Sums of squares for a spin-½ chain with XIZ, ZIX, XX, XZ and ZX terms

Each site n ∈ ℤ has a spin ½, with Pauli matrices Xₙ, Yₙ, Zₙ, and

H = Σₙ [XₙZₙ₊₂ + ZₙXₙ₊₂ − 2 XₙXₙ₊₁ − 0.25 (XₙZₙ₊₁ + ZₙXₙ₊₁)].

Bound the ground-state energy per site, e, by writing H as a constant plus squares.

Bounds are rounded outwards (lower ones down, upper ones up), but values after ≈ are rounded to the nearest. Gaps come from the printed numbers.

Term by term, e ≥ −4.5. Anticommuting terms do better, with a term shared among its translates where that helps: (−0.125X₁Z₂ − 0.125X₂Z₃)² = 0.03125, (0.5X₁Z₃ + 0.5X₃Z₅)² = 0.5 and (−2X₁X₂ − 0.25Z₁X₂ + Z₂X₄)² = 5.0625, so e ≥ −√0.03125 − √0.5 − 2.25 ≥ −3.134.

A square A†A has a nonnegative mean, and a Pauli string's lies in [−1, 1]. Write ≃ for equality once summed over translates.
A = 5 − iY₃ − 2X₂X₃ − 2X₃X₄ + 2X₁Z₃ + 2Z₃X₅ has A†A = 42 − 20X₂X₃ − 4X₂Z₃ − 20X₃X₄ − 4Z₃X₄ − 4X₁X₃ + 20X₁Z₃ + 8X₂X₄ − 4X₃X₅ + 20Z₃X₅ + 8X₁X₅ ≃ 42 − 40X₁X₂ − 4X₁Z₂ − 4Z₁X₂ + 20X₁Z₃ + 20Z₁X₃ + 8X₁X₅.
The summand of H is then ≃ 0.05 A†A − 2.1 − 0.05 X₁Z₂ − 0.05 Z₁X₂ − 0.4 X₁X₅, so e ≥ −2.1 − 0.05 − 0.05 − 0.4 = −2.6.

A better choice:
B = 2 − iY₁ − X₂X₃ + Z₁X₃ + Z₃X₅ has B†B = 8 − 2Z₁X₂ − 4X₂X₃ − 2X₁X₃ + 4Z₁X₃ + 4Z₃X₅ ≃ 8 − 4X₁X₂ − 2Z₁X₂ − 2X₁X₃ + 8Z₁X₃.
C = 4 + iY₄ − 3X₂X₃ − X₃X₄ − X₃Z₄ + 2X₁Z₃ has C†C = 32 − 24X₂X₃ − 10X₃X₄ − 6X₃Z₄ + 16X₁Z₃ + 6X₂X₄ + 6X₂Z₄ ≃ 32 − 34X₁X₂ − 6X₁Z₂ + 6X₁X₃ + 22X₁Z₃.
The summand of H is then ≃ (1/8) B†B + (3/68) C†C − 41/17 + (1/68) X₁Z₂ − (1/68) X₁X₃ + (1/34) X₁Z₃, so e ≥ −41/17 − 1/68 − 1/68 − 1/34 = −42/17 ≈ −2.4706.

A better choice:
D = 10 + iY₂ − 6X₂X₃ − 4X₃X₄ − 2Y₁Y₃ + 5Z₃X₅ has D†D = 182 − 120X₂X₃ + 12Z₂X₃ − 80X₃X₄ − 40Y₁Y₃ + 48X₂X₄ + 100Z₃X₅ ≃ 182 − 200X₁X₂ + 12Z₁X₂ + 48X₁X₃ − 40Y₁Y₃ + 100Z₁X₃.
E = 11 − 7iY₃ − 2X₂X₃ + 2X₂Z₃ − 5X₃X₄ + 8X₁Z₃ − Y₁Y₃ − 3Z₁Z₃ + 3X₃Z₅ has E†E = 286 + 32X₁X₂ − 12Z₁X₂ − 72X₂X₃ + 16X₂Z₃ − 110X₃X₄ − 70Z₃X₄ − 30X₄Z₅ − 118X₁X₃ + 176X₁Z₃ − 22Y₁Y₃ + 26Z₁X₃ − 66Z₁Z₃ + 20X₂X₄ + 66X₃Z₅ + 42Z₃Z₅ − 12X₂Z₅ ≃ 286 − 150X₁X₂ − 14X₁Z₂ − 82Z₁X₂ − 98X₁X₃ + 242X₁Z₃ − 22Y₁Y₃ + 26Z₁X₃ − 24Z₁Z₃ − 12X₁Z₄.
F = 5 + 2iY₃ − 3X₁X₂ − X₂X₃ − 4X₂Z₃ + 5X₁Z₃ + 5Y₁Y₃ + 3Z₁X₃ + 3Z₁Z₃ has F†F = 123 − 70X₁X₂ − 30Z₁X₂ − 26X₂X₃ − 66X₂Z₃ − 4X₁X₃ + 104X₁Z₃ + 80Y₁Y₃ + 92Z₁X₃ + 18Z₁Z₃ ≃ 123 − 96X₁X₂ − 66X₁Z₂ − 30Z₁X₂ − 4X₁X₃ + 104X₁Z₃ + 80Y₁Y₃ + 92Z₁X₃ + 18Z₁Z₃.
G = 3 + iY₂ + iY₃ − 2X₁X₂ − 2X₂X₃ + Y₁Y₃ + Z₁X₃ + Z₁Z₃ has G†G = 22 − 12X₁X₂ + 4X₁Z₂ − 4Z₁X₂ − 12X₂X₃ + 4X₂Z₃ + 2Y₂Y₃ + 4Z₂X₃ + 6X₁X₃ + 2X₁Z₃ + 6Y₁Y₃ + 8Z₁X₃ + 4Z₁Z₃ ≃ 22 − 24X₁X₂ + 8X₁Z₂ + 2Y₁Y₂ + 6X₁X₃ + 2X₁Z₃ + 6Y₁Y₃ + 8Z₁X₃ + 4Z₁Z₃.
The summand of H is then ≃ 0.00592 D†D + 0.00261 E†E + 0.0035 F†F + 0.0022 G†G − 2.3028 − 0.0357 X₁X₂ − 0.00006 X₁Z₂ − 0.0044 Y₁Y₂ − 0.00202 Z₁X₂ − 0.02758 X₁X₃ − 0.00002 X₁Z₃ + 0.00102 Y₁Y₃ + 0.00054 Z₁X₃ − 0.00916 Z₁Z₃ + 0.03132 X₁Z₄, so e ≥ −2.41462, after subtracting the sizes of the leftover strings.

Matrix-product states of bond dimension χ give e ≤ −2.274 (χ = 2) and −2.2902 (χ = 4 to 32). From its unrounded means, the best has ⟨D†D⟩ = 6.7, ⟨E†E⟩ = 7.8, ⟨F†F⟩ = 4.0 and ⟨G†G⟩ = 0.99. With their weights these contribute 0.040 + 0.020 + 0.014 + 0.002 = 0.076 to its excess of about 0.124 over −2.41462, and the leftover strings the rest. The best product state found has −2.2500, which puts the correlation energy at about 0.0402. Gaps to −2.2902 below are fractions of that.

A semidefinite program finds the best squares built from all strings, of limited length, in a window of sites, with leftover terms of H bounded by their size:

most factors | most sites spanned | window | strings | e ≥ | gap | time
1 | 1 | 4 | 13 | −3.098 | 20× | 0.02 s
1 | 1 | 12 | 37 | −3.098 | 20× | 0.03 s
2 | 2 | 4 | 40 | −2.443 | 380% | 0.02 s
2 | 2 | 10 | 112 | −2.360 | 174% | 0.1 s
2 | 3 | 6 | 100 | −2.311 | 52% | 0.1 s
3 | 3 | 4 | 112 | −2.443 | 380% | 0.07 s
3 | 3 | 6 | 208 | −2.2950 | 12% | 0.5 s
2 | 3 | 10 | 184 | −2.306 | 39% | 0.6 s
3 | 3 | 8 | 304 | −2.2925 | 5.7% | 3 s
3 | 4 | 6 | 397 | −2.2923 | 5.2% | 2 s

So −2.2923 ≤ e ≤ −2.2902. The lower bound comes from the row (3, 4, 6), by a separate certificate that is not printed.

uncertified mean | best row's optimum | trial state
XₙZₙ₊₂ | −0.373 | −0.366
ZₙXₙ₊₂ | −0.373 | −0.366
XₙXₙ₊₁ | 0.851 | 0.856
XₙZₙ₊₁ | −0.310 | −0.309
ZₙXₙ₊₁ | −0.310 | −0.309
YₙYₙ₊₁ | −0.071 | −0.068
XₙXₙ₊₂ | 0.830 | 0.836
YₙYₙ₊₂ | 0.103 | 0.097
ZₙZₙ₊₂ | 0.042 | 0.049